Classical spins with Kitaev, off-diagonal and compass terms on the checkerboard lattice, with J₁, K₁, Γ₁, J₂ and K₂

The infinite checkerboard lattice consists of the integer points (x, y) with x + y odd, with metric R² = x² + y². Only symmetries that also keep the grid of points with x and y both even count. Each site has a classical unit vector S in three dimensions, and each pair of class 1 has the energy J₁ S·S′ + K₁ S_γS′_γ − Γ₁ n_αn_β(S_αS′_β + S_βS′_α) and each pair of class 2 has the energy J₂ S·S′ + K₂(n·S)(n·S′). For the separation (x, y) from S to S′, n is the shortest integer vector along (x, y, 0), γ is the axis on which n vanishes, and α, β are the axes on which n is not zero.

class | R² | example | pairs per site
1 | 2 | (1,0) to (0,1) | 2
2 | 4 | (−1,0) to (1,0) | 1

Bound the ground-state energy per site, E₀, for (J₁, K₁, Γ₁, J₂, K₂) = (−2, −1, 5, 1, −2), (−4, 4, 2, 1, −1), (2, 5, −6, 1, 3) and (4, 1, 3, −3, −1).

Decimal bounds are rounded outwards (lower ones down, upper ones up). Gaps come from the printed bounds.

The Luttinger–Tisza method relaxes |S| = 1 on every site to ⟨|S|²⟩ = 1 on average. The energy is then a quadratic form in Fourier modes, so E₀ ≥ min λ(k), where λ is the lowest eigenvalue of Λ = ½ Σ M e^(ik·r), summed over the separations r from one sublattice to another, with M the matrix of a bond S·MS′. Here k·r = ux + vy, and the sublattices are those of (0,1) and (1,0). The nonzero upper entries are
Λ(1x,1x) = Λ(1z,1z) = J₂ cos 2v
Λ(1x,2x) = Λ(1y,2y) = 2J₁ cos u cos v
Λ(1x,2y) = Λ(1y,2x) = 2Γ₁ sin u sin v
Λ(1y,1y) = J₂ cos 2v + K₂ cos 2v
Λ(1z,2z) = 2J₁ cos u cos v + 2K₁ cos u cos v
Λ(2x,2x) = J₂ cos 2u + K₂ cos 2u
Λ(2y,2y) = Λ(2z,2z) = J₂ cos 2u

Symmetric points of the zone, with some exact eigenvalues, are:
k₁ = (0°, 0°): J₂ − 2J₁ − 2K₁, 2J₁ + 2K₁ + J₂, and four more
k₂ = (90°, 0°): −J₂ − K₂, −J₂ (×2), J₂ (×2), J₂ + K₂
k₃ = (90°, 90°): −2Γ₁ − J₂ − K₂, −2Γ₁ − J₂, −J₂ (×2), 2Γ₁ − J₂ − K₂, 2Γ₁ − J₂

For (−2, −1, 5, 1, −2), the largest singular value of M is 7 in class 1 and 1 in class 2, so term by term E₀ ≥ −2·7 − 1 = −15.
In floating point, λ = −5, −1, −11 at the symmetric points. The least found is −11, at k₃. A grid of N steps along each reciprocal period misses at most B(2π/N)²/8, where B sums bounds on Λ's second derivatives in those phases. With B = 9, the grids N = 8, 64, 8192 (refined only where needed, in interval arithmetic) each have the least λ = −11, and so prove E₀ ≥ −11.70, −11.011, −11.0001, in 0.1 s.
Coplanar spins with periods (2,2), (2,−2), pointing along [0,−1,0] at (1,0); [1,0,0] at (0,1); [0,1,0] at (3,0); [−1,0,0] at (2,1), have energies per site, coupling by coupling, of (0, 0, −10, −1, 0) and E = −11. So −11.0001 ≤ E₀ ≤ −11. Relative to the size of the upper bound, the gaps were 36% (terms) and 0.00091% (Luttinger–Tisza, all from the grid and rounding).

For (−4, 4, 2, 1, −1), the largest singular value of M is 6 in class 1 and 1 in class 2, so term by term E₀ ≥ −2·6 − 1 = −13.
Here λ = −7.5156, −1, −5 at the symmetric points. The least found is −7.5156, at k₁. With B = 8, the grids N = 8, 64, 8192 each have the least λ = −7.5156, and so prove E₀ ≥ −8.14, −7.5253, −7.5157.
Coplanar spins with periods (2,0), (0,2), pointing along [1458,−1369,0] at (1,0); [1369,−1458,0] at (0,1), have energies (−7.98416, 0, 0, 1, −0.53145) and E ≤ −7.5156. So −7.5157 ≤ E₀ ≤ −7.5156. The gaps were 73% (terms) and 0.0013% (Luttinger–Tisza, all from the grid and rounding).

For (2, 5, −6, 1, 3), the largest singular value of M is 8 in class 1 and 4 in class 2, so term by term E₀ ≥ −2·8 − 4 = −20.
Here λ = −13, −4, −16 at the symmetric points. The least found is −16, at k₃. With B = 16, the grids N = 8, 64, 8192 each have the least λ = −16, and so prove E₀ ≥ −17.3, −16.020, −16.0001.
Coplanar spins with periods (2,2), (2,−2), pointing along [1,0,0] at (1,0); [0,1,0] at (0,1); [−1,0,0] at (3,0); [0,−1,0] at (2,1), have energies (0, 0, −12, −1, −3) and E = −16. So −16.0001 ≤ E₀ ≤ −16. The gaps were 25% (terms) and 0.00063% (Luttinger–Tisza, all from the grid and rounding).

For (4, 1, 3, −3, −1), the largest singular value of M is 7 in class 1 and 4 in class 2, so term by term E₀ ≥ −2·7 − 4 = −18.
Here λ = −13, −4, −3 at the symmetric points. The least found is −13, at k₁. With B = 15, the grids N = 8, 64, 8192 each have the least λ = −13, and so prove E₀ ≥ −14.2, −13.019, −13.0001.
Collinear spins with periods (2,0), (0,2), pointing along [0,0,−1] at (1,0); [0,0,1] at (0,1), have energies (−8, −2, 0, −3, 0) and E = −13. So −13.0001 ≤ E₀ ≤ −13. The gaps were 38% (terms) and 0.00077% (Luttinger–Tisza, all from the grid and rounding).